A moment bootstrap for the t–J–V model on the stacked kagome lattice at n = 1/3

Spin-½ electrons move on an infinite three-dimensional lattice with sites A, B and C in each cell, and the operators c are projected so that no site is doubly occupied. Each cell's bonds, with the far end's cell offset in brackets, are of two types:
  α: A–B, A–C, B–C, B–A(1,0,0), C–A(0,1,0), B–C(1,−1,0), with t = 1, V = 1, J = 0.4
  β (between layers): A–A(0,0,1), B–B(0,0,1), C–C(0,0,1), with t = 0.25, V = 0.25, J = 0.03
Each site has six bonds.

  H = Σ_bonds [−t T_ij + V n_i n_j + J(S_i·S_j − (1/4) n_i n_j)],

with T_ij = Σ_σ (c†_iσ c_jσ + h.c.), n_i = n_i↑ + n_i↓ and S_i the spin at i. There are n = 1/3 electrons per site, or 1 per cell, and e is the ground-state energy per site. Which families of operators raise the lower bound on e most?

Bounds on e are rounded outwards (lower ones down, upper ones up), and a tiny safety margin can shift even round values. Gaps and percentages come from the rounded bounds.

For any operators O_a, the matrix ⟨O_a† O_b⟩ is positive semidefinite. The expectation values (moments) of a ground state averaged over the symmetries of H obey this. So the least energy of all symmetric moments that do, and that have the given density, is a lower bound, which a sum of squares certifies. Sites are named by position, so B100 is site B of cell (1,0,0). The equation of motion
  [c↑(A111), H] = −[c↑(B011) + c↑(C101) + c↑(B111) + c↑(C111)] − 0.25 [c↑(A110) + c↑(A112)] + 0.9 [n(B011) + n(C101) + n(B111) + n(C111)] c↑(A111) + 0.2([S(B011) + S(C101) + S(B111) + S(C111)]·σ c(A111))↑ + 0.5 n(A111) [c↑(B011) + c↑(C101) + c↑(B111) + c↑(C111)] − (S(A111)·σ [c(B011) + c(C101) + c(B111) + c(C111)])↑ + 0.2425 [n(A110) + n(A112)] c↑(A111) + 0.015([S(A110) + S(A112)]·σ c(A111))↑ + 0.125 n(A111) [c↑(A110) + c↑(A112)] − 0.25(S(A111)·σ [c(A110) + c(A112)])↑
suggests which O to try, with σ the Pauli matrices.

Positive density matrices on single bonds, kept throughout, give e ≥ −1.5001. At that optimum the amplitudes g = ⟨c†_i↑ c_j↑⟩ around a site have Σg² = 6 × 0.167² ≈ 0.167, above Pauli's limit ⟨n↑⟩(1 − ⟨n↑⟩) = 0.167 × 0.833 ≈ 0.139. Operators are taken from windows: those of radius 0 to 3, counted in bonds, around the sites A000 B000 hold 2, 11, 35 and 84 sites. Taking as O every c_i and c†_i in the largest window gives −1.0642. That optimum has Σg² = 4 × 0.128² + 2 × 0.041² ≈ 0.069. The site is empty, spin up or spin down with probabilities 0.667, 0.1665 and 0.1665, and Cauchy–Schwarz limits Σg² to 0.667 × 0.1665 ≈ 0.111. With windows of radius 0, 1, 2 and 3 this bound is −1.5001, −1.1861, −1.0960 and −1.0642.

Upper bounds come from trial states. Uncorrelated sites, filled at random, have energy 817/3600. A Fermi sea with one fixed spin direction on each site (hardly any net spin) gives e ≤ −0.7011. Separate rods holding 16/27 of the bonds, in matrix-product states of bond dimension 50, give e ≤ −0.6712. A gap is the distance from a lower bound to −0.7011, relative to the energy 817/3600 + 0.7011 ≈ 0.9280 gained over the uncorrelated sites.

Each round now tries every remaining family and keeps the best. One-site operators fill the window of radius 2, and the others that of radius 1, which has 15 bonds. Here a pair i, j is a bond; a triple i, j, k is any three connected sites; l is two bonds from i; ñ_i = n_i − 2/3. Adjoints and all spin components are included. The 5-site ρ is the density matrix of the sites A000 B000 C000 A001 B001. A ground state also has ⟨[H, O]⟩ = 0, which is tried for number-conserving O of low degree whose equation needs no new moments. Trials above a size limit were skipped. Each entry is the rise of the rounded lower bound, in percent of the distance 0.3631 from −1.0642 to the upper bound, and 0 stands for anything under 0.05.
family | new moments at first | round 1 | round 2 | round 3 | round 4 | round 5
{n_i, S_i, c†_i c_j} | 256 | 23.1 | 18.8 | 1.7 | kept | kept
c_i c_j | 51 | 2.2 | 0 | 0 | 0 | 0
ñ_i c_j | 249 | 30.1 | 23.7 | kept | kept | kept
S_i c_j | 320 | 31.1 | kept | kept | kept | kept
S_i S_j | 68 | 0 | 0 | 0 | 0.1 | 0.1
ñ_i ñ_j | 29 | 0 | 0 | 0 | 0.6 | kept
c_i c_j c_k | 722 | 0 | 0 | 0.1 | 0.1 | not tried
S_i c_l | 789 | 1.0 | 0.6 | not tried | not tried | not tried
S_i S_l | 180 | 0 | 0 | 0 | 0 | 0
5-site ρ | 240 | 2.1 | 1.2 | 0.4 | 0.2 | 0.1
⟨[H, O]⟩ = 0 | 0 | no equations | no equations | 0 | 0 | 0
Once {n_i, S_i, c†_i c_j} is in, the gain from ñ_i ñ_j grows from 0% to 0.6%. Most of what {n_i, S_i, c†_i c_j} offered in round 2 is also supplied by ñ_i c_j.

In the ladder each row adds to those above it. The last columns are some uncertified means at one optimum. Sums and limits use their unrounded values.
added | moments | largest matrix | seconds for this solve alone | lower bound | gap | T_ij on α | S_i·S_j on α | n_i n_j on α | T_ij on β | n_i n_j on β | Σg² | its Cauchy–Schwarz limit
bonds only | 7 | 2 | <0.1 | −1.5001 | 86% | 0.667 | 0.000 | 0.000 | 0.667 | 0.000 | 0.167 | 0.111
c_i | 90 | 84 | 0.2 | −1.0642 | 39% | 0.512 | 0.000 | 0.000 | 0.163 | 0.000 | 0.069 | 0.111
S_i c_j | 410 | 114 | 1 | −0.9511 | 27% | 0.469 | −0.012 | 0.017 | 0.138 | 0.005 | 0.057 | 0.111
ñ_i c_j | 770 | 144 | 2 | −0.8652 | 18% | 0.466 | −0.013 | 0.049 | 0.118 | 0.079 | 0.056 | 0.111
{n_i, S_i, c†_i c_j} | 998 | 144 | 2 | −0.8592 | 17% | 0.469 | −0.012 | 0.052 | 0.115 | 0.098 | 0.057 | 0.111
ñ_i ñ_j | 1089 | 144 | 3 | −0.8571 | 17% | 0.470 | −0.010 | 0.054 | 0.118 | 0.099 | 0.057 | 0.111
5-site ρ | 1255 | 144 | 4 | −0.8567 | 17% | 0.470 | −0.010 | 0.055 | 0.119 | 0.099 | 0.057 | 0.111

From the bound −0.8567 after round 5, leaving out c_i costs 0.1267; S_i c_j costs 0.0675; ñ_i c_j costs 0.0148; {n_i, S_i, c†_i c_j} costs 0.0069; ñ_i ñ_j costs 0.0018; 5-site ρ costs 0.0004.

The gap 0.1556 of the best bound splits among the terms of H by the difference of their uncertified means:
term | coefficient per site | mean in the bound | in the best trial state | part of the gap
T_ij on α bonds | −2 | 0.4703 | 0.4288 | 0.083
S_i·S_j on α bonds | 0.8 | −0.0101 | 0.0163 | 0.021
n_i n_j on α bonds | 1.8 | 0.0546 | 0.0652 | 0.019
T_ij on β bonds | −0.25 | 0.1191 | 0.0000 | 0.030
S_i·S_j on β bonds | 0.03 | −0.0202 | −0.0278 | −0.0002
n_i n_j on β bonds | 0.2425 | 0.0994 | 0.1111 | 0.003

Result: −0.8567 ≤ e ≤ −0.7011, a gap of 17%.